Quantum Max Cut on a graph with 6 vertices and 11 edges, with weights

On 6 qubits, hᵢⱼ = (1 − SWAPᵢⱼ)/2 projects on a singlet. Bound the top eigenvalue λ of Σ w hᵢⱼ over the 11 edges:
w = 2 on 1–2, 1–4, 2–4, 2–6, 3–6, 4–6, 5–6
w = 1 on 2–3, 2–5, 3–4, 4–5

Bounds are rounded outwards (lower ones down, upper ones up). Percentages come from the printed bounds, and the share of λ that the matching achieves is rounded down.

Any state's score bounds λ from below. A maximum cut, {1,3,5,6} | {2,4}, misses 2–4, 3–6, 5–6, and scores 12/2 as a product state. Singlets on the matching 1–4, 2–3, 5–6 leave 1/4 on the other edges, and score 5 + 13/4 = 8.25.

From above, a star of d edges has Σh ≤ (d+1)/2, so the positive parts of 2⟨h⟩ − 1 form a fractional matching. Its dual, yᵢ + yⱼ ≥ w with y = 2 on {6} and 1 on {1,2,4} (0 elsewhere), gives λ ≤ (18 + 5)/2 = 11.5.

Squares of Hermitian operators are nonnegative, and expand by h² = h and {hᵢⱼ, hᵢₖ} = (hᵢⱼ + hᵢₖ − hⱼₖ)/2. Images are under the 4 symmetries generated by (3 5) and (2 4).
  (3 − 2(h₁₂ + h₁₄ + h₂₄))² = 9 − 6(h₁₂ + h₁₄ + h₂₄), weight 2
  (3 − 2(h₂₃ + h₂₆ + h₃₆))² = 9 − 6(h₂₃ + h₂₆ + h₃₆), weight 1, 4 images
The weighted sum is ≥ 0, with constant 2×9 + 4×9 = 54. Each coefficient of −h should reach 6w:
  1–2, 1–4: 2×6 = 12
  2–3, 2–5, 3–4, 4–5: 6
  2–4: 2×6 = 12
  2–6, 4–6: 2×6 = 12
  3–6, 5–6: 2×6 = 12
So λ ≤ 54/6 = 9.

Diagonalization certifies 8.73205 ≤ λ ≤ 8.73206. Measured from the lower end, the stars are 32% off and these squares 3.1%. At level k of a hierarchy, a semidefinite program finds the best sum of squares of degree-k polynomials in Paulis or swaps:
  Pauli level 1 (8 moments): λ ≤ 10.5001, 20% off
  swap level 1 (25 moments): λ ≤ 8.8120, 0.92% off
  Pauli level 2 (25 moments): λ ≤ 8.73247, 0.0048% off
  swap level 2 (31 moments, 0.1 s): λ ≤ 8.73206, <0.001% off

Uncertified ⟨h⟩ at swap level 1 (in brackets, the top eigenstate), for one edge of each symmetry class: 0.74 (0.74) on 1–2, 0.46 (0.55) on 2–3, 0.01 (0.00) on 2–4, 0.37 (0.16) on 2–6, 0.63 (0.74) on 3–6. The relaxation puts 4.094 on the 10 pairs within {1,2,3,4,6}, where a total spin ≥ 1/2 allows (5 − 1)(5 + 3)/8 = 4. That constraint with its symmetry images gives 8.73206, closing over 99% of the gap.

Total spin 3 scores 0. For each lower total spin S, the top eigenvalue, and its bound from swap level 1 with ⟨hS²⟩ = S(S+1)⟨h⟩ imposed:
  S = 2, irrep [5,1], dimension 6 − 1 = 5: x/2 ≈ 5.303, where x² − 14x + 36 = 0; bound 5.303
  S = 1, irrep [4,2], dimension 15 − 6 = 9: x/2 ≈ 8.256, where x⁴ − 50x³ + 916x² − 7264x + 20960 = 0; bound 8.270
  S = 0, irrep [3,3], dimension 20 − 15 = 5: x/2 ≈ 8.732, where x² − 28x + 184 = 0; bound 8.733
Only S = 0 has a bound reaching λ.

By the printed squares alone, the matching achieves 8.25/9 ≥ 91.6% of λ.